A correlation in the four-colouring problem on the square–hexagon–dodecagon lattice

The infinite square–hexagon–dodecagon lattice has sites A to L in each cell (x,y). The bonds are A–B, A–C, A–L(0,−1), B–D, B–K(1,−1), C–D, C–E, D–F, E–G, E–H, F–I, F–J, G–J(−1,0), G–K, H–I, H–K, I–L, J–L and their translates, where a bare letter means cell 0. Each site has one of the colours a, b, c, d, and δᵢⱼ is 1 for equal colours and 0 otherwise. The Boltzmann weight has a factor (1 − δᵢⱼ) for each bond. Bound ⟨δᵢⱼ⟩ on sites B and C, averaged over the lattice's symmetries, in any periodic Gibbs state.

Bounds are rounded outwards (lower ones down, upper ones up), and the gaps between them come from the printed numbers.

Averaging over lattice symmetries and permuting the colours keeps a state Gibbs. In a Gibbs state any finite set of free sites has Boltzmann probabilities given its boundary (the Dobrushin–Lanford–Ruelle equations), but the boundary's distribution is unknown. So any quantity's average lies between its least and greatest conditional mean, and terms that average to zero by symmetry may be added to it first. The tables give these conditional means, with one boundary state for each distinct row of means, and in each ⟨X⟩ is the wanted average. Boundary states that break an exclusion, or leave the free sites no allowed state, cannot occur and are left out.

Let site 0 = A be free, with the boundary 1 = B, 2 = C, 3 = L(0,−1). Take X = δ₁₂.
boundary | odds a:b:c:d | X
aaa | 0:1:1:1 | 1
aba | 0:0:1:1 | 0
X is least at aba, so ⟨X⟩ ≥ 0. X is greatest at aaa, so ⟨X⟩ ≤ 1.

Let sites 0 = A and 1 = B be free, with the boundary 2 = C, 3 = L(0,−1), 4 = D, 5 = K(1,−1). Take X = (δ₀₄ + δ₁₂)/2.
boundary | odds ab:ac:ad:ba:bc:bd:ca:cb:cd:da:db:dc | X
aaba | 0:0:0:0:1:1:0:0:1:0:0:1 | 1/4
aabb | 0:0:0:1:1:1:1:0:1:1:0:1 | 3/7
aabc | 0:0:0:1:0:1:1:0:1:1:0:0 | 1/2
abba | 0:0:0:0:0:0:0:0:1:0:0:1 | 0
abbc | 0:0:0:0:0:0:1:0:1:1:0:0 | 1/3
abcb | 0:0:0:0:0:0:1:0:1:1:0:0 | 2/3
X is least at abba, so ⟨X⟩ ≥ 0. X is greatest at abcb, so ⟨X⟩ ≤ 2/3.

Let sites 0 = K(1,−1), 1 = A and 2 = B be free, with the boundary 3 = G(1,−1), 4 = H(1,−1), 5 = C, 6 = L(0,−1), 7 = D. Take X = δ₁₇, Y = δ₂₅ and V = (δ₂₅ + δ₃₄)/2. By symmetry ⟨X⟩ = ⟨Y⟩ and ⟨X⟩ = ⟨V⟩.
boundary | X | Y | V | X − (43/42)(X − Y) + (5/34)(X − V) | X − (3/4)(X − Y) − (1/9)(X − V)
aaaab | 7/17 | 9/17 | 13/17 | 0.480 | 0.539
aaabb | 0 | 3/5 | 4/5 | 0.497 | 0.539
aaabc | 7/12 | 1/2 | 3/4 | 0.474 | 0.539
aabaa | 0 | 1/2 | 3/4 | 0.402 | 0.458
aabac | 7/12 | 1/3 | 2/3 | 0.315 | 0.405
aabba | 3/7 | 3/7 | 5/7 | 0.387 | 0.460
aabbc | 7/16 | 3/8 | 11/16 | 0.337 | 0.418
aabca | 3/5 | 2/5 | 7/10 | 0.381 | 0.461
aabcc | 0 | 4/9 | 13/18 | 0.349 | 0.414
aabcd | 7/11 | 4/11 | 15/22 | 0.350 | 0.437
abaab | 2/5 | 3/5 | 3/10 | 0.619 | 0.539
abaac | 5/12 | 1/2 | 1/4 | 0.526 | 0.461
ababb | 0 | 2/3 | 1/3 | 0.634 | 0.537
ababc | 5/9 | 4/9 | 2/9 | 0.491 | 0.435
abacb | 4/7 | 4/7 | 2/7 | 0.613 | 34/63
abacc | 0 | 4/7 | 2/7 | 0.543 | 0.460
abacd | 5/8 | 1/2 | 1/4 | 0.552 | 0.490
abcaa | 0 | 2/5 | 1/5 | 0.380 | 0.322
abcab | 4/7 | 2/7 | 1/7 | 0.342 | 0.310
abcad | 5/8 | 1/4 | 1/8 | 599/1904 | 0.288
abcca | 4/9 | 1/3 | 1/6 | 0.372 | 0.330
abccd | 5/11 | 3/11 | 3/22 | 0.315 | 0.283
abcda | 2/3 | 1/3 | 1/6 | 0.399 | 0.361
abcdd | 0 | 1/3 | 1/6 | 0.317 | 0.269
X − (43/42)(X − Y) + (5/34)(X − V) is least at abcad, so ⟨X⟩ ≥ 599/1904. X − (3/4)(X − Y) − (1/9)(X − V) is greatest at abacb, so ⟨X⟩ ≤ 34/63.

Let sites 0 = A, 1 = B and 2 = C be free, with the boundary 3 = L(0,−1), 4 = D, 5 = K(1,−1), 6 = E. Take X = δ₀₄, Y = δ₁₂, V = δ₀₅ and W = (δ₁₃ + δ₄₆)/2. By symmetry ⟨X⟩ = ⟨Y⟩ and ⟨V⟩ = ⟨W⟩.
boundary | X | Y | V | W | X − (7/9)(X − Y) + (2/23)(V − W) | X + (1/3)(X − Y)
aaaa | 0 | 1/2 | 0 | 1/2 | 143/414 | −0.167
aaab | 0 | 1/2 | 0 | 0 | 0.389 | −0.167
aaba | 0 | 1/2 | 1/2 | 1/2 | 0.389 | −0.167
aabb | 0 | 2/3 | 2/3 | 0 | 0.576 | −0.222
aabc | 0 | 2/5 | 2/5 | 0 | 0.346 | −0.133
abaa | 2/3 | 2/3 | 0 | 0 | 0.667 | 2/3
abab | 3/5 | 2/5 | 0 | 1/2 | 0.401 | 2/3
abac | 4/7 | 2/7 | 0 | 0 | 0.349 | 2/3
abba | 3/5 | 2/5 | 3/5 | 1/5 | 0.479 | 2/3
abbb | 9/17 | 7/17 | 9/17 | 12/17 | 0.423 | 0.569
abbc | 1/2 | 5/12 | 1/2 | 5/24 | 0.461 | 0.528
abca | 4/7 | 2/7 | 2/7 | 2/7 | 0.349 | 2/3
abcb | 1/2 | 5/12 | 1/3 | 19/24 | 0.395 | 0.528
abcc | 4/9 | 5/9 | 4/9 | 5/18 | 0.545 | 0.407
abcd | 1/2 | 3/8 | 1/4 | 5/16 | 0.397 | 0.542
X − (7/9)(X − Y) + (2/23)(V − W) is least at aaaa, so ⟨X⟩ ≥ 143/414. X + (1/3)(X − Y) is greatest at abaa, abab and three other rows, so ⟨X⟩ ≤ 2/3.

Using every such identity gives a linear program for the boundary states' probabilities. Each row below adds one set of free sites, which replaces any that it contains. Gaps are relative to |⟨δᵢⱼ⟩ − 1/4|, the distance from random states, which is 0.178 at the Monte Carlo estimate ⟨δᵢⱼ⟩ ≈ 0.428.
region added | unknowns | ⟨δᵢⱼ⟩ ≥ | ⟨δᵢⱼ⟩ ≤ | gap | time
each single site | 5 | 0.000 | 1.000 | 562% | <0.01 s
A, B | 7 | 0.000 | 0.667 | 375% | <0.01 s
A, C | 14 | 0.000 | 0.667 | 375% | 0.01 s
L(0,−1), A | 25 | 0.000 | 0.667 | 375% | 0.02 s
A, B, C | 26 | 0.363 | 0.667 | 171% | 0.03 s
K(1,−1), A, B | 51 | 0.384 | 0.491 | 60% | 0.05 s
A, B, C, D | 45 | 0.384 | 0.491 | 60% | 0.03 s
A, B, C, D, E | 51 | 0.399 | 0.452 | 30% | 0.1 s
A, B, C, D, E, F | 76 | 0.404 | 0.450 | 26% | 0.4 s

In row 8, the range is [0.333, 0.490] from one region and its own symmetries alone, the same with identities between single sites and [0.396, 0.452] with those between pairs.